Choosing operators to bound an observable: 5 electrons in 5 orbitals of CH₃O···H···SiH₃ with H1 1.66 Å from O and 1.50 Å from Si

The reacting complex CH₃O···H···SiH₃, with H1 1.66 Å from O and 1.50 Å from Si, in a straight line. Bond lengths in Å: O–C 1.41. We keep 5 electrons in 5 localized ROHF/cc-pVDZ orbitals of the doublet, and freeze the other 30. Filled in the mean field: 1 = σ(O–C), 2 = σ(H1–Si). Half filled: 3 = p(O). Empty: 4 = σ*(H1–Si), 5 = σ*(O–C).

Let a_p and b_p remove an up and a down electron from orbital p, and E_pq = a_p†a_q + b_p†b_q. Then H = Σ h_pq E_pq + ½ Σ (pq|rs) (E_pq E_rs − δ_qr E_ps) is defined by these rounded integrals, with h_pq = h_qp and (pq|rs) = (qp|rs) = (rs|pq). Any others are set to zero. That can drop small repulsion integrals, apart from their mean field, which we add to h. With that and the rounding, this H is only a model of the active space. Energies are in millihartree.
h11 = −2892, h22 = −1908, h33 = −2333, h44 = −1143, h55 = −1654, h12 = −40, h13 = 39, h14 = 10, h15 = −309, h23 = 178, h24 = −228, h25 = 4, h34 = −123, h35 = −7, h45 = 1
(11|11) = 831, (11|22) = 248, (11|33) = 629, (11|44) = 229, (11|55) = 692, (22|22) = 575, (22|33) = 293, (22|44) = 493, (22|55) = 229, (33|33) = 738, (33|44) = 271, (33|55) = 538, (44|44) = 468, (44|55) = 211, (55|55) = 655
(12|12) = 2, (13|13) = 51, (14|14) = 2, (15|15) = 178, (23|23) = 28, (24|24) = 115, (34|34) = 18, (35|35) = 26, (45|45) = 2
(11|12) = 7, (11|15) = 102, (11|23) = −72, (11|24) = 37, (11|25) = −6, (11|34) = 68, (11|35) = 2, (11|45) = 7, (22|12) = −3, (22|13) = −18, (22|14) = −6, (22|15) = 26, (22|23) = 45, (22|24) = 98, (22|25) = 12, (22|34) = −6, (22|35) = 2, (22|45) = 2, (33|12) = 4, (33|13) = −6, (33|14) = 2, (33|15) = 171, (33|23) = −86, (33|24) = 48, (33|25) = −4, (33|34) = 81, (33|35) = 8, (33|45) = 9, (44|12) = −3, (44|13) = −15, (44|14) = −6, (44|15) = 27, (44|23) = 33, (44|24) = 83, (44|25) = 10, (44|34) = −8, (44|35) = 2, (44|45) = 2, (55|12) = 5, (55|13) = 3, (55|14) = 2, (55|15) = 28, (55|23) = −59, (55|24) = 32, (55|25) = −6, (55|34) = 56, (55|35) = 2, (55|45) = 7
(12|13) = −8, (12|23) = −2, (12|35) = −5, (13|14) = 8, (13|15) = −3, (13|23) = 2, (13|24) = −6, (13|25) = −5, (13|35) = 32, (13|45) = 6, (14|24) = −3, (14|35) = 5, (15|23) = −24, (15|24) = 6, (15|34) = 27, (15|35) = 6, (15|45) = 2, (23|24) = −6, (23|25) = 3, (23|34) = −16, (24|25) = 2, (24|34) = 15, (24|45) = 5, (25|35) = −3, (34|45) = 2, (35|45) = 5

E₀ is the lowest energy of this finite-basis H for 5 electrons with total spin 1/2. ⟨H⟩ is linear in the moments γ_pq = ⟨E_pq⟩ and Γ(pq|rs) = ⟨E_pq E_rs⟩ − δ_qr γ_ps, the spin-free one- and two-electron reduced density matrices (RDMs). As H is real, we can take the state to be real, with γ_pq = γ_qp and Γ(pq|rs) = Γ(rs|pq) = Γ(qp|sr). Minimizing ⟨H⟩ over all values of the moments that meet a chosen set of necessary conditions is a semidefinite program, and gives a lower bound (the variational 2-RDM method, or bootstrap).

Our operators are the excitations E_pq, the triplet excitations M_pq = √6 b_p†a_q, the singlet pairs S_pq = b_q a_p + b_p a_q, the triplet pairs T_pq = √6 a_q a_p, the hole pairs S† and T†, and c_p = √2 a_p and c†. The square roots only clear fractions. Averaging a state over all directions of its spin leaves γ and Γ unchanged, so we always do so, for trial states too. Then γ and Γ determine the averages of our operators' products. Normal ordering gives
⟨E_pq†E_rs⟩ = δ_pr γ_qs + Γ(qp|rs)
⟨M_pq†M_rs⟩ = 3δ_pr γ_qs − Γ(qp|rs) − 2Γ(qs|rp)
⟨T_pq†T_rs⟩ = Γ(pr|qs) − Γ(ps|qr)
For holes, add 2δ_pq w_rs + 2δ_rs w_pq − δ_ps w_rq − δ_rq w_ps to each Γ(pq|rs), where w = δ − γ.

The N-representability conditions that we impose are:
- Sum rules, two for the number of electrons and one for the total spin: Σ γ_pp = 5, Σ_r Γ(pq|rr) = 4γ_pq and Σ Γ(pq|qp) = −4.
- Box bounds: 0 ≤ γ_pp ≤ 2, 0 ≤ Γ(pp|qq) ≤ 4, and any other γ is within ±1 and Γ within ±2.
- ⟨A†A⟩ ≥ 0 for each single operator A above.
- The square O†O has ⟨O†O⟩ ≥ 0 for every real combination O of the operators in a chosen basis, so that their moment matrix ⟨A†B⟩ is positive semidefinite. It has a block for each type of operator, and the constant 1 counts as type E. Complete blocks give the P (S, T), Q (S†, T†) and G (E, M) conditions.

This H is small enough to diagonalize, so we do that first. To make a trial state, we take the main kets of the exact lowest state, and optimize and round their amplitudes. This trial state, which we don't normalize, gives an upper bound. In its kets, pq creates the singlet pair a_p†b_q† + a_q†b_p†, pp creates a_p†b_p†, and a lone p creates a_p†.
ψ = 100|11 22 3⟩ − 9|11 44 3⟩ − 9|22 55 3⟩ + 4|22 35 1⟩ + 3|11 23 4⟩ + 2|11 44 2⟩ + |11 24 3⟩ + |15 22 3⟩ − |15 22 4⟩ − |15 33 2⟩ + |44 55 3⟩
Its energy is U ≈ −7803.086, and its correlation energy, counted from its first ket, is 29. The orbitals hold 1.98, 1.98, 1.00, 0.02 and 0.02 electrons. By the gap we mean U minus the lower bound, and by a gain or loss a rise or fall of the lower bound. We also solve with complete blocks beforehand, and use that bound and E₀ to judge our progress and decide when to stop.

We want to bound X = γ55 in the lowest state with this number and spin. It is the number of electrons in orbital 5, and is 0.019 in ψ. That lowest state has ⟨H⟩ ≤ U, so we add that to the conditions, and find the least and the greatest X that they allow. We start from the 68 operators that come nearest to annihilating ψ, add 8 by a greedy search for the energy's bound, and drop 15 that add little to it. That gives this basis:
Block E: all but the constant, E11, E13, E22, E31, E33, E41, E42, E43, E52 and E53
Block M: M11, M14, M15, M21, M24, M25, M34, M45, M53, M54, M55
Block S: all but S11, S12, S13, S23 and S25
Block S†: all but S45†
Block T: T14, T15, T35, T45
Block T†: all but T34†, T35† and T45†

We first find the interval that complete blocks allow, so that we can stop if ours gets nearly as narrow. At each step we look for single operators or groups of up to three that would rule out the solution at either end, and shortlist them by cheap estimates that use ψ. We try each candidate by solving for both ends again, and keep the one that narrows the interval most per operator. Those that we show or work through are picked afterwards: the winner, the best for each end and for the energy, and a sample that favours the better ones. We give each with the lowest eigenvalue that its block would have at each end's solution, and with what it would gain for the energy's own lower bound. The ends are rounded outwards, and their rises and falls follow from the rounded ends. Choices are made before rounding, and ties or very near ties are broken arbitrarily. Gains, losses and computed bounds follow from the rounded gaps, so a very small gain or loss shows as zero. Moments, matrix entries, weights and other diagnostics are each rounded from unrounded values, so they can disagree in the last digits, or show as zero when small. Numbers are computed in floating point unless they are called proved. Proved bounds are also rounded outwards, and the proof rounds U up. By the minimizer we mean the optimal moments, taken near their analytic centre if they aren't unique.

Step 1. Now 0.000 ≤ X ≤ 0.422, and the gap is 50.5. We try 25 candidates, and show 7.
The solution with the greatest X has Γ(15|33) = −0.92 (−0.02 in ψ; coefficient 342 in ⟨H⟩, counting every term with this moment), γ11 = 1.72, γ33 = 1.01, γ55 = 0.42, Γ(15|15) = −0.34, Γ(15|51) = −0.14 and Γ(33|33) = 0.17. For O = E15 + 0.8 E33 + 0.5 E51,
⟨O†O⟩ = [γ55 + Γ(15|51)] + 0.64[γ33 + Γ(33|33)] + 0.25[γ11 + Γ(15|51)] + 2.4Γ(15|33) + Γ(15|15) = 0.28 + 0.76 + 0.40 − 2.21 − 0.34 = −1.11, against 0.93 in ψ.
add | eigenvalue at the least X | at the greatest | rise of the least X | fall of the greatest | gain for the energy
E11, E22 | −0.0025 | −1.3 | 0.000 | 0.298 | 21.7
E33 | −0.00054 | −1.2 | 0.000 | 0.198 | 5.1
E41 | −0.010 | −0.39 | 0.000 | 0.005 | 0.2
E43 | −0.034 | −0.43 | 0.000 | 0.041 | 6.9
M32 | −0.0053 | −0.76 | 0.000 | 0.014 | 0.7
M42 | −0.046 | −0.071 | 0.000 | 0.003 | 0.2
T35† | −0.0017 | −1.8 | 0.000 | 0.135 | 1.6
We keep E33, which counts the electrons in p(O).

Step 2. Now 0.000 ≤ X ≤ 0.224, and the gap is 45.4. We try 21 candidates, and show 8.
The solution with the greatest X has Γ(15|22) = 0.69 (−0.04 in ψ; coefficient 52 in ⟨H⟩), Γ(15|33) = −0.19 (−0.02 in ψ; coefficient 342 in ⟨H⟩), γ22 = 1.69, γ33 = 0.98, γ55 = 0.22, Γ(15|51) = −0.05, Γ(22|22) = 1.41, Γ(22|33) = 1.79 and Γ(33|33) = 0.03. For O = E15 + 0.9 E33 − 0.7 E22,
⟨O†O⟩ = [γ55 + Γ(15|51)] + 0.81[γ33 + Γ(33|33)] + 0.49[γ22 + Γ(22|22)] + 1.8Γ(15|33) − 1.4Γ(15|22) − 1.26Γ(22|33) = 0.17 + 0.82 + 1.52 − 0.34 − 0.97 − 2.26 = −1.06, against 0.29 in ψ.
add | at the least | at the greatest | rise | fall | energy
1 | −0.0048 | −0.30 | 0.000 | 0.082 | 13.3
E11 | −0.0059 | −0.35 | 0.000 | 0.067 | 11.8
E22 | −0.0073 | −0.75 | 0.000 | 0.094 | 14.6
E41 | −0.010 | −0.20 | 0.000 | 0.004 | 0.7
E43 | −0.034 | −0.23 | 0.000 | 0.020 | 7.1
M33 | −0.0084 | −0.10 | 0.000 | 0.004 | 0.1
S11 | −0.00051 | −0.14 | 0.000 | 0.019 | 6.1
T13 | −0.029 | −0.26 | 0.000 | 0.002 | 0.1
We keep E22, which counts the electrons in σ(H1–Si).

Step 3. Now 0.0001 ≤ X ≤ 0.1291, and the gap is 30.8. We try 24 candidates, and show 10.
The solution with the greatest X has Γ(22|55) = 0.212 (0.04 in ψ), Γ(44|55) = 0.095 (0.00 in ψ), γ44 = 0.063 (0.02 in ψ), γ22 = 1.935, γ55 = 0.129, Γ(22|22) = 1.90, Γ(22|44) = 0.001, Γ(44|44) = 0.034 and Γ(55|55) = 0.00. For O = E44 + 0.6 E22 − 0.5 E55 − 1.1,
⟨O†O⟩ = [γ44 + Γ(44|44)] + 0.36[γ22 + Γ(22|22)] + 0.25[γ55 + Γ(55|55)] + 1.21 + 1.2Γ(22|44) − Γ(44|55) − 2.2γ44 − 0.6Γ(22|55) − 1.32γ22 + 1.1γ55 = 2.720 (diagonal) − 2.772 (cross terms) = −0.052, against 0.025 in ψ.
add | at the least | at the greatest | rise | fall | energy
1 | −0.00026 | −0.026 | 0.0000 | 0.0264 | 5.2
E11 | −0.00055 | −0.091 | 0.0000 | 0.0264 | 5.2
E31 | −0.014 | −0.21 | 0.0002 | 0.0118 | 3.6
E43 | −0.039 | −0.11 | 0.0004 | 0.0106 | 5.1
E53 | −0.028 | −0.027 | 0.0001 | 0.0005 | 0.3
S11 | −0.00083 | −0.18 | 0.0001 | 0.0199 | 4.3
S13 | −0.0061 | −0.12 | 0.0002 | 0.0068 | 2.3
T13 | −0.039 | −0.035 | 0.0002 | 0.0003 | 0.3
T24, T34 | −0.010 | −0.10 | 0.0000 | 0.0074 | 2.1
T34† | −0.0042 | −0.060 | 0.0000 | 0.0013 | 0.2
We keep the constant.

Step 4. Now 0.0001 ≤ X ≤ 0.1027, and the gap is 25.59. We try 23 candidates, and show 7.
The solution with the greatest X has Γ(11|15) = −0.07 (−0.02 in ψ; coefficient 204 in ⟨H⟩) and γ11 = 1.94 (1.98 in ψ). For A = M11, B = M15 and C = M33,
⟨A†A⟩ = 3γ11 − 3Γ(11|11) = 0.011
⟨A†B⟩ = 3γ15 − 3Γ(11|15) = 0.038, ⟨B†B⟩ = 3γ55 − 2Γ(11|55) − Γ(15|51) = 0.17
⟨A†C⟩ = −Γ(11|33) − 2Γ(13|31) = −0.10, ⟨B†C⟩ = −2Γ(13|35) − Γ(15|33) = 0.58, ⟨C†C⟩ = 3γ33 − 3Γ(33|33) = 2.92
So O = A − 0.7B + 0.2C has ⟨O†O⟩ = −0.045, against 0.11 in ψ.
add | at the least | at the greatest | rise | fall | energy
E43 | −0.039 | −0.084 | 0.0004 | 0.0103 | 4.03
M33 | −0.0081 | −0.052 | 0.0002 | 0.0027 | 0.99
M35 | −0.0031 | −0.028 | 0.0000 | 0.0006 | 0.10
S13 | −0.0058 | −0.13 | 0.0002 | 0.0112 | 4.47
S23 | −0.038 | −0.10 | 0.0001 | 0.0041 | 1.50
T12, T34 | −0.010 | −0.020 | 0.0000 | 0.0003 | 0.03
T13 | −0.039 | −0.013 | 0.0002 | 0.0002 | 0.19
We keep S13, which takes a singlet pair from σ(O–C) and p(O).

Step 5. Now 0.0003 ≤ X ≤ 0.0915, and the gap is 21.12. We try 23 candidates, and show 8.
The solution with the greatest X has Γ(11|23) = −0.14 (0.00 in ψ; coefficient −144 in ⟨H⟩) and γ11 = 1.94 (1.98 in ψ). For A = M11 and B = M23,
⟨A†A⟩ = 3γ11 − 3Γ(11|11) = 0.004
⟨A†B⟩ = −Γ(11|23) − 2Γ(12|31) = 0.037, ⟨B†B⟩ = 3γ33 − 2Γ(22|33) − Γ(23|32) = 0.047
So O = A − 0.6B has ⟨O†O⟩ = −0.023, against 0.016 in ψ.
add | at the least | at the greatest | rise | fall | energy
E13 | −0.00059 | −0.039 | 0.0000 | 0.0050 | 1.14
E31, E42, E43 | −0.091 | −0.16 | 0.0017 | 0.0279 | 9.55
E43 | −0.035 | −0.10 | 0.0007 | 0.0153 | 5.95
M23 | −0.000094 | −0.024 | 0.0000 | 0.0005 | 0.18
M35 | −0.0041 | −0.042 | 0.0000 | 0.0007 | 0.07
T12, T24, T34 | −0.016 | −0.081 | 0.0001 | 0.0087 | 1.72
T24, T34 | −0.014 | −0.071 | 0.0001 | 0.0078 | 1.65
T34† | −0.0024 | −0.019 | 0.0000 | 0.0001 | 0.00
We keep E43, which moves an electron from p(O) to σ*(H1–Si).

Step 6. Now 0.0010 ≤ X ≤ 0.0762, and the gap is 15.17. We try 27 candidates, and show 8.
The solution with the greatest X has Γ(13|24) = 0.27 (0.00 in ψ; coefficient −12 in ⟨H⟩), γ11 = 1.94, γ22 = 1.96, γ44 = 0.030, Γ(13|31) = −0.94, Γ(13|42) = 0.02, Γ(24|24) = −0.24 and Γ(24|42) = 0.001. For O = E24 − 0.3 E31 + 0.1 E42,
⟨O†O⟩ = [γ44 + Γ(24|42)] + 0.09[γ11 + Γ(13|31)] + 0.01[γ22 + Γ(24|42)] − 0.6Γ(13|24) + 0.2Γ(24|24) − 0.06Γ(13|42) = 0.031 + 0.090 + 0.020 − 0.162 − 0.048 − 0.001 = −0.070, against 0.090 in ψ.
add | at the least | at the greatest | rise | fall | energy
E13, E42 | −0.065 | −0.12 | 0.0010 | 0.0099 | 2.89
E42 | −0.060 | −0.075 | 0.0007 | 0.0061 | 2.02
E31, E42 | −0.067 | −0.15 | 0.0010 | 0.0126 | 3.60
M23 | −0.000061 | −0.021 | 0.0000 | 0.0004 | 0.13
M33 | −0.0032 | −0.019 | 0.0002 | 0.0001 | 0.12
M51 | −0.0061 | −0.044 | 0.0004 | 0.0021 | 0.50
T12, T23 | −0.015 | 0.011 | 0.0000 | 0.0000 | 0.00
T34† | −0.0079 | −0.034 | 0.0000 | 0.0004 | 0.07
We keep E42, which moves an electron from σ(H1–Si) to σ*(H1–Si).

Step 7. Now 0.0017 ≤ X ≤ 0.0701, and the gap is 13.15. We try 26 candidates, and show 9.
The solution with the greatest X has Γ(13|24) = 0.24 (0.00 in ψ; coefficient −12 in ⟨H⟩) and Γ(13|35) = −0.16 (−0.06 in ψ; coefficient 64 in ⟨H⟩). For A = E24, B = E35 and C = E31,
⟨A†A⟩ = γ44 + Γ(24|42) = 0.03
⟨A†B⟩ = Γ(24|53) = 0.01, ⟨B†B⟩ = γ55 + Γ(35|53) = 0.03
⟨A†C⟩ = Γ(13|24) = 0.24, ⟨B†C⟩ = γ15 + Γ(13|35) = −0.18, ⟨C†C⟩ = γ11 + Γ(13|31) = 1.00
So O = A − 0.8B − 0.4C has ⟨O†O⟩ = −0.11, against 0.14 in ψ.
add | at the least | at the greatest | rise | fall | energy
E13 | −0.014 | −0.046 | 0.0003 | 0.0038 | 0.87
E31 | −0.014 | −0.083 | 0.0003 | 0.0065 | 1.58
M32 | −0.0032 | −0.024 | 0.0001 | 0.0004 | 0.02
M33 | −0.0040 | −0.0064 | 0.0002 | 0.0003 | 0.20
M33, M51 | −0.012 | −0.066 | 0.0013 | 0.0047 | 2.27
M42 | −0.0083 | −0.010 | 0.0001 | 0.0003 | 0.13
T12, T24, T34 | −0.0012 | −0.028 | 0.0001 | 0.0018 | 0.21
T13, T24, T34 | −0.0014 | −0.025 | 0.0001 | 0.0016 | 0.20
T24 | −0.00052 | −0.0073 | 0.0000 | 0.0003 | 0.04
We keep E31, which moves an electron from σ(O–C) to p(O).

Step 8. Now 0.0020 ≤ X ≤ 0.0636, and the gap is 11.57. We try 26 candidates, and show 8.
The solution with the least X has Γ(24|24) = −0.209 (−0.178 in ψ; coefficient 115 in ⟨H⟩). For A = M24, B = M42 and C = M33,
⟨A†A⟩ = 3γ44 − 2Γ(22|44) − Γ(24|42) = 0.063
⟨A†B⟩ = −3Γ(24|24) = 0.627, ⟨B†B⟩ = 3γ22 − 2Γ(22|44) − Γ(24|42) = 5.93
⟨A†C⟩ = −2Γ(23|34) − Γ(24|33) = −0.16, ⟨B†C⟩ = −2Γ(23|34) − Γ(24|33) = −0.16, ⟨C†C⟩ = 3γ33 − 3Γ(33|33) = 2.99
So O = A − 0.1B + 0.05C has ⟨O†O⟩ = −0.010, against 0.0035 in ψ.
add | at the least | at the greatest | rise | fall | energy
M33, M42 | −0.014 | −0.033 | 0.0005 | 0.0035 | 1.47
M33, M51 | −0.013 | −0.046 | 0.0013 | 0.0038 | 2.12
M35 | −0.0040 | −0.0025 | 0.0001 | 0.0001 | 0.07
S11 | −0.0061 | −0.040 | 0.0005 | 0.0024 | 0.42
S12 | −0.0018 | −0.013 | 0.0000 | 0.0005 | 0.10
S23 | −0.010 | −0.021 | 0.0001 | 0.0007 | 0.23
T13 | −0.0012 | 0.012 | 0.0000 | 0.0000 | 0.06
T35† | −0.0014 | −0.0042 | 0.0001 | 0.0001 | 0.04
We keep S11, which takes a singlet pair from σ(O–C).

Step 9. Now 0.0025 ≤ X ≤ 0.0612, and the gap is 11.15. We try 27 candidates, and show 10.
The solution with the greatest X has Γ(13|35) = −0.160 (−0.06 in ψ; coefficient 64 in ⟨H⟩), Γ(25|52) = −0.058 (−0.02 in ψ; coefficient 0 in ⟨H⟩), Γ(25|35) = 0.078 (0.00 in ψ; coefficient −6 in ⟨H⟩), γ33 = 0.998, γ55 = 0.061, Γ(13|31) = −0.975, Γ(13|52) = 0.001 and Γ(35|53) = −0.01. For O = E13 − E25 + 0.2 E53,
⟨O†O⟩ = [γ33 + Γ(13|31)] + [γ55 + Γ(25|52)] + 0.04[γ33 + Γ(35|53)] − 2Γ(13|52) + 0.4Γ(13|35) − 0.4Γ(25|35) = 0.023 + 0.003 + 0.040 − 0.002 − 0.064 − 0.031 = −0.031, against 0.029 in ψ.
add | at the least | at the greatest | rise | fall | energy
E13, E53 | −0.0045 | −0.034 | 0.0002 | 0.0027 | 0.59
E53 | −0.0015 | −0.0092 | 0.0001 | 0.0006 | 0.14
M33 | −0.0010 | −0.0014 | 0.0001 | 0.0000 | 0.22
M33, M42 | −0.014 | −0.031 | 0.0004 | 0.0027 | 1.42
M44 | −0.0067 | −0.027 | 0.0001 | 0.0016 | 1.10
M51 | −0.0012 | −0.011 | 0.0001 | 0.0002 | 0.03
T13, T25 | −0.0030 | 0.0068 | 0.0002 | 0.0000 | 0.03
T23, T24, T25 | −0.0053 | −0.013 | 0.0002 | 0.0014 | 0.40
T24 | −0.0010 | −0.0067 | 0.0001 | 0.0004 | 0.10
T24, T25 | −0.0046 | −0.0085 | 0.0001 | 0.0006 | 0.14
We keep M44, which flips the spin in σ*(H1–Si).

Step 10. Now 0.0026 ≤ X ≤ 0.0596, and the gap is 10.05. We try 25 candidates, and show 11.
The solution with the greatest X has Γ(25|52) = −0.06 (−0.02 in ψ; coefficient 0 in ⟨H⟩) and Γ(55|55) = 0.050 (0.016 in ψ). For A = M22, B = M55 and C = M34,
⟨A†A⟩ = 3γ22 − 3Γ(22|22) = 0.017
⟨A†B⟩ = −Γ(22|55) − 2Γ(25|52) = 0.025, ⟨B†B⟩ = 3γ55 − 3Γ(55|55) = 0.028
⟨A†C⟩ = −Γ(22|34) − 2Γ(23|42) = −0.001, ⟨B†C⟩ = −Γ(34|55) − 2Γ(35|54) = −0.024, ⟨C†C⟩ = 3γ44 − 2Γ(33|44) − Γ(34|43) = 0.034
So O = A − B − 0.5C has ⟨O†O⟩ = −0.020, against 0.019 in ψ.
add | at the least | at the greatest | rise | fall | energy
E13 | −0.0016 | −0.016 | 0.0001 | 0.0008 | 0.14
E13, E53 | −0.0043 | −0.028 | 0.0001 | 0.0020 | 0.40
E53 | −0.0015 | −0.0068 | 0.0000 | 0.0004 | 0.09
M22 | −0.0024 | −0.014 | 0.0001 | 0.0006 | 0.89
M33, M51 | −0.0068 | −0.029 | 0.0008 | 0.0020 | 1.38
M35 | −0.0022 | −0.0026 | 0.0001 | 0.0000 | 0.04
M42 | −0.0044 | −0.0045 | 0.0000 | 0.0000 | 0.09
M51 | −0.0011 | −0.020 | 0.0000 | 0.0004 | 0.08
S23 | −0.011 | −0.029 | 0.0001 | 0.0010 | 0.24
T13, T25 | −0.0030 | 0.0068 | 0.0001 | 0.0000 | 0.01
T25 | −0.0017 | 0.011 | 0.0001 | 0.0000 | 0.00
We keep M33 and M51.

Step 11. Now 0.0034 ≤ X ≤ 0.0576, and the gap is 8.67. We try 23 candidates, and show 8.
The solution with the greatest X has Γ(13|42) = 0.018 (0.000 in ψ; coefficient −12 in ⟨H⟩), γ22 = 1.97, γ33 = 0.998, γ44 = 0.024, Γ(13|24) = 0.02, Γ(13|31) = −0.985, Γ(24|24) = −0.21 and Γ(24|42) = 0.001. For O = E24 − 0.8 E13 + 0.1 E42,
⟨O†O⟩ = [γ44 + Γ(24|42)] + 0.64[γ33 + Γ(13|31)] + 0.01[γ22 + Γ(24|42)] − 1.6Γ(13|42) + 0.2Γ(24|24) − 0.16Γ(13|24) = 0.025 + 0.008 + 0.020 − 0.029 − 0.042 − 0.003 = −0.021, against 0.0076 in ψ.
add | at the least | at the greatest | rise | fall | energy
E13 | −0.0036 | −0.023 | 0.0001 | 0.0018 | 0.35
M12 | −0.00066 | −0.0063 | 0.0001 | 0.0001 | 0.02
M35 | −0.0026 | −0.0022 | 0.0001 | 0.0001 | 0.01
M42 | −0.017 | −0.033 | 0.0007 | 0.0041 | 1.35
S25 | −0.0019 | −0.0012 | 0.0001 | 0.0000 | 0.07
T23, T24, T25 | −0.0028 | −0.016 | 0.0002 | 0.0021 | 0.45
T23, T24, T34 | −0.0027 | −0.016 | 0.0002 | 0.0023 | 0.50
T24 | −0.0012 | −0.011 | 0.0001 | 0.0007 | 0.12
We keep M42, which moves an electron from σ(H1–Si) to σ*(H1–Si) and flips its spin.

Step 12. Now 0.0041 ≤ X ≤ 0.0535, and the gap is 7.32. We try 25 candidates, and show 8.
The solution with the greatest X has Γ(11|23) = −0.072 (0.00 in ψ; coefficient −144 in ⟨H⟩), γ11 = 1.952 (1.981 in ψ), γ33 = 0.998, Γ(11|11) = 1.950, Γ(12|31) = 0.019, Γ(22|33) = 1.971 and Γ(23|32) = −0.978. For O = M11 − 0.7 M23,
⟨O†O⟩ = [3γ11 − 3Γ(11|11)] + 0.49[3γ33 − 2Γ(22|33) − Γ(23|32)] + 1.4[Γ(11|23) + 2Γ(12|31)] = 0.006 + 0.015 − 0.048 = −0.027, against 0.019 in ψ.
add | at the least | at the greatest | rise | fall | energy
E13 | −0.0044 | −0.026 | 0.0001 | 0.0018 | 0.27
E52 | −0.0013 | −0.0041 | 0.0000 | 0.0007 | 0.11
M23 | −0.0031 | −0.037 | 0.0001 | 0.0009 | 0.31
M23, M32, M43 | −0.013 | −0.042 | 0.0008 | 0.0029 | 1.05
M31 | −0.0040 | −0.014 | 0.0000 | 0.0003 | 0.04
M32, M43 | −0.012 | −0.021 | 0.0008 | 0.0027 | 0.99
M43 | −0.0064 | −0.012 | 0.0004 | 0.0018 | 0.60
T34†, T35†, T45† | −0.0013 | −0.0016 | 0.0000 | 0.0001 | 0.05
We keep M43, which moves an electron from p(O) to σ*(H1–Si) and flips its spin.

Step 13. Now 0.0045 ≤ X ≤ 0.0517, and the gap is 6.72. We try 22 candidates, and show 7.
The solution with the greatest X has Γ(13|42) = 0.021 (0.000 in ψ; coefficient −12 in ⟨H⟩), γ22 = 1.98, γ33 = 0.999, γ44 = 0.021, Γ(13|24) = 0.04, Γ(13|31) = −0.981, Γ(24|24) = −0.19 and Γ(24|42) = 0.000. For O = E24 − 0.8 E13 + 0.1 E42,
⟨O†O⟩ = [γ44 + Γ(24|42)] + 0.64[γ33 + Γ(13|31)] + 0.01[γ22 + Γ(24|42)] − 1.6Γ(13|42) + 0.2Γ(24|24) − 0.16Γ(13|24) = 0.021 + 0.012 + 0.020 − 0.034 − 0.038 − 0.006 = −0.025, against 0.0076 in ψ.
add | at the least | at the greatest | rise | fall | energy
E13 | −0.0052 | −0.025 | 0.0001 | 0.0015 | 0.30
E53 | −0.0034 | −0.0086 | 0.0001 | 0.0005 | 0.14
M32 | −0.0084 | −0.013 | 0.0004 | 0.0009 | 0.39
M41 | −0.00080 | −0.0036 | 0.0001 | 0.0004 | 0.12
S12 | −0.0042 | −0.012 | 0.0002 | 0.0005 | 0.19
S23 | −0.016 | −0.036 | 0.0001 | 0.0008 | 0.17
T35†, T45† | −0.00047 | −0.00068 | 0.0000 | 0.0000 | 0.01
We keep E13, which moves an electron from p(O) to σ(O–C).

Step 14. Now 0.0046 ≤ X ≤ 0.0502, and the gap is 6.42. We try 20 candidates, and show 8.
The solution with the greatest X has Γ(12|44) = 0.008 (0.000 in ψ; coefficient −6 in ⟨H⟩) and Γ(14|42) = −0.006 (0.000 in ψ; coefficient −6 in ⟨H⟩). For A = T24 and B = T14,
⟨A†A⟩ = Γ(22|44) − Γ(24|42) = 0
⟨A†B⟩ = Γ(12|44) − Γ(14|42) = 0.014, ⟨B†B⟩ = Γ(11|44) − Γ(14|41) = 0.035
So O = A − 0.4B has ⟨O†O⟩ = −0.0056, against 0.013 in ψ.
add | at the least | at the greatest | rise | fall | energy
E53 | −0.0049 | −0.016 | 0.0002 | 0.0014 | 0.31
M22 | −0.0075 | −0.019 | 0.0002 | 0.0006 | 0.26
M32 | −0.0079 | −0.014 | 0.0004 | 0.0009 | 0.42
S12 | −0.0041 | −0.011 | 0.0002 | 0.0005 | 0.19
S23 | −0.016 | −0.019 | 0.0001 | 0.0004 | 0.12
S45† | −0.00028 | −0.0018 | 0.0001 | 0.0003 | 0.07
T24 | −0.0014 | −0.0081 | 0.0001 | 0.0005 | 0.12
T34†, T35† | −0.00059 | −0.0013 | 0.0001 | 0.0000 | 0.04
We keep E53, which moves an electron from p(O) to σ*(O–C).

Step 15. Now 0.0048 ≤ X ≤ 0.0488, and the gap is 6.11. We try 23 candidates, and show 6.
The solution with the greatest X has γ55 = 0.049 (0.019 in ψ). For A = T15†, B = T35†, C = T45† and D = T34†,
⟨A†A⟩ = 6 − 3γ11 − 3γ55 + Γ(11|55) − Γ(15|51) = 0.00017
⟨A†B⟩ = −3γ13 + Γ(13|55) − Γ(15|53) = −0.031, ⟨B†B⟩ = 6 − 3γ33 − 3γ55 + Γ(33|55) − Γ(35|53) = 2.93
⟨A†C⟩ = −3γ14 + Γ(14|55) − Γ(15|54) = −0.056, ⟨B†C⟩ = −3γ34 + Γ(34|55) − Γ(35|54) = 0.08, ⟨C†C⟩ = 6 − 3γ44 − 3γ55 + Γ(44|55) − Γ(45|54) = 5.81
⟨A†D⟩ = Γ(13|54) − Γ(14|53) = −0.013, ⟨B†D⟩ = −3γ45 + Γ(33|45) − Γ(34|53) = 0.00, ⟨C†D⟩ = 3γ35 + Γ(34|45) − Γ(35|44) = −0.02, ⟨D†D⟩ = 6 − 3γ33 − 3γ44 + Γ(33|44) − Γ(34|43) = 2.97
So O = A + 0.01B + 0.01C + 0.004D has ⟨O†O⟩ = −0.00074, against 0.0056 in ψ.
add | at the least | at the greatest | rise | fall | energy
E41 | −0.00059 | −0.0018 | 0.0000 | 0.0004 | 0.11
E52 | −0.0016 | −0.0021 | 0.0001 | 0.0003 | 0.10
M32 | −0.0072 | −0.013 | 0.0003 | 0.0011 | 0.45
T34†, T35†, T45† | −0.00069 | −0.0016 | 0.0000 | 0.0001 | 0.04
T34†, T45† | −0.00068 | −0.00092 | 0.0000 | 0.0001 | 0.03
T45† | −0.000080 | −0.00055 | 0.0000 | 0.0000 | 0.01
We keep M32, which moves an electron from σ(H1–Si) to p(O) and flips its spin.

We have added 16 operators. We stop here, because little is left to gain in this way. A greedy search for the energy's bound, in which we allow larger groups, would have added the same ones.
basis | least X | greatest X | energy's gap
chosen for X | 0.005 | 0.048 | 5.66
complete | 0.005 | 0.046 | 5.06

For a proof, we bound H + fX from below with our basis, where 1/|f| is about the multiplier of the energy condition at each end. The certificates, rounded to rational numbers and verified in exact arithmetic, prove that in every state with this number and spin:
⟨H⟩ + 1100X ≥ −7797.5, so ⟨H⟩ ≤ −7803.0 gives X ≥ 0.005.
⟨H⟩ − 340X ≥ −7819.4, so ⟨H⟩ ≤ −7803.0 gives X ≤ 0.049.
So we have proved 0.005 ≤ X ≤ 0.049 in the lowest state of this H with this number and spin. The exact state from our earlier diagonalization has X ≈ 0.018.